Ising tree of seven spins with a uniform cavity mode

With Pauli matrices X, Y, Z, and no cut-off on the quanta, whose energy is the unit,
H = h + a†a + gV(a + a†), g = 0.2,
h = X₁ + X₂ + X₃ + X₄ + X₅ + X₆ + X₇ + 0.5(Z₁Z₂ + Z₂Z₃ + Z₃Z₄ + Z₃Z₆ + Z₃Z₇ + Z₄Z₅),
V = Z₁ + Z₂ + Z₃ + Z₄ + Z₅ + Z₆ + Z₇.
Enclose the lowest energy E.

Bounds are rounded outwards (lower ones down, upper ones up). Gaps come from the printed numbers.

h has the lowest level −7.385. With |A|² = A†A, dropping |a + gV|² leaves h − 0.04V² ≥ −7.603, where
V² = 7 + 2(Z₁Z₂ + Z₁Z₃ + Z₁Z₄ + Z₁Z₅ + Z₁Z₆ + Z₁Z₇ + Z₂Z₃ + Z₂Z₄ + Z₂Z₅ + Z₂Z₆ + Z₂Z₇ + Z₃Z₄ + Z₃Z₅ + Z₃Z₆ + Z₃Z₇ + Z₄Z₅ + Z₄Z₆ + Z₄Z₇ + Z₅Z₆ + Z₅Z₇ + Z₆Z₇).
The bound ignores the commutators
C = [h, V] = −2i(Y₁ + Y₂ + Y₃ + Y₄ + Y₅ + Y₆ + Y₇),
D = [V, C] = −4(X₁ + X₂ + X₃ + X₄ + X₅ + X₆ + X₇),
C†C = 28 + 8(Y₁Y₂ + Y₁Y₃ + Y₁Y₄ + Y₁Y₅ + Y₁Y₆ + Y₁Y₇ + Y₂Y₃ + Y₂Y₄ + Y₂Y₅ + Y₂Y₆ + Y₂Y₇ + Y₃Y₄ + Y₃Y₅ + Y₃Y₆ + Y₃Y₇ + Y₄Y₅ + Y₄Y₆ + Y₄Y₇ + Y₅Y₆ + Y₅Y₇ + Y₆Y₇).

Eigenstates have ⟨[H, Va]⟩ = ⟨(C − V)a − gV²⟩ = 0. Adding cg times this and its adjoint turns the square into |a + g(1 − c)V − gcC|², and leaves h − g²[(1 + c²)V² − c(1 − c)D + c²C†C]. Its lowest level, a lower bound on E for any c, is at least −7.522 at c = 0.1, −7.502 at 0.15, −7.495 at 0.2, −7.501 at 0.25 and −7.521 at 0.3 (near the best of eleven values tried, 60 ms in all). For c = 0.2 the operator is
h − 0.0416V² + 0.0064D − 0.0016C†C = −0.336 + 0.9744(X₁ + X₂ + X₃ + X₄ + X₅ + X₆ + X₇) − 0.0128(Y₁Y₂ + Y₁Y₃ + Y₁Y₄ + Y₁Y₅ + Y₁Y₆ + Y₁Y₇ + Y₂Y₃ + Y₂Y₄ + Y₂Y₅ + Y₂Y₆ + Y₂Y₇ + Y₃Y₄ + Y₃Y₅ + Y₃Y₆ + Y₃Y₇ + Y₄Y₅ + Y₄Y₆ + Y₄Y₇ + Y₅Y₆ + Y₅Y₇ + Y₆Y₇) + 0.4168(Z₁Z₂ + Z₂Z₃ + Z₃Z₄ + Z₃Z₆ + Z₃Z₇ + Z₄Z₅) − 0.0832(Z₁Z₃ + Z₁Z₄ + Z₁Z₅ + Z₁Z₆ + Z₁Z₇ + Z₂Z₄ + Z₂Z₅ + Z₂Z₆ + Z₂Z₇ + Z₃Z₅ + Z₄Z₆ + Z₄Z₇ + Z₅Z₆ + Z₅Z₇ + Z₆Z₇).

The adiabatic bound works with the coordinate q = (a + a†)/2 instead. The zero-point energy of an oscillator of frequency κ gives a†a ≥ (1 − κ²)q² − (1 − κ)/2, and what is left can be minimized at each q. The lowest level of h + 0.4qV is concave in q, so it lies above its chords, and its slope is at most 2.8 in size. At q = 0, ±0.2, …, ±1.6 it is at least −7.386, −7.399, −7.439, −7.506, −7.599, −7.716, −7.857, −8.02, −8.206. With κ = 0.65 the worst piece is −7.386 − 0.065q + 0.5775q² − 0.175, at q ≈ 0.056, so E ≥ −7.563. A finer and wider grid gives −7.479 at κ = 0.82, and a coherent state at q = 0 gives E ≤ −7.385.

Ritz gives −7.4429 with 1 quantum, −7.44846 with 2 and −7.4491034 with 4. From below, E ≥ x if every 128×128 pivot Fₙ = h + n − x − (n + 1)g²VFₙ₊₁⁻¹V is positive, where a completed square shows Fₙ ≥ n/2 for large n. With that and Ritz at 19 quanta, E is in [−7.4491086, −7.4491085] (0.4 s). Relative to the shift from h's level (≈ 0.0641) the gaps are 240% (square), 72% (commutator) and 47% (adiabatic).

uncertified means | h | V² | D | C†C
lowest level at c = 0 | −7.37 | 5.92 | 26.57 | 32.34
at c = 0.2 | −7.37 | 5.72 | 26.47 | 33.36
Ritz state, with ⟨a†a⟩ ≈ 0.027 | −7.33 | 5.45 | 26.25 | 36.67

As g varies, with the lower bounds on the left:
g | square | commutator (c) | adiabatic (κ) | E | coherent state
0.05 | −7.398 | −7.392 (0.2) | −7.393 (0.985) | [−7.389, −7.388] | −7.385
0.1 | −7.436 | −7.411 (0.2) | −7.411 (0.95) | [−7.400, −7.399] | −7.385
0.15 | −7.503 | −7.444 (0.2) | −7.436 (0.9) | [−7.420, −7.419] | −7.385
0.2 | −7.603 | −7.495 (0.2) | −7.479 (0.82) | [−7.450, −7.449] | −7.385
0.3 | −7.943 | −7.682 (0.2) | −7.638 (0.5) | [−7.559, −7.558] | −7.385
0.4 | −8.706 | −8.280 (0.2) | −8.259 (0.1) | [−7.977, −7.976] | −7.777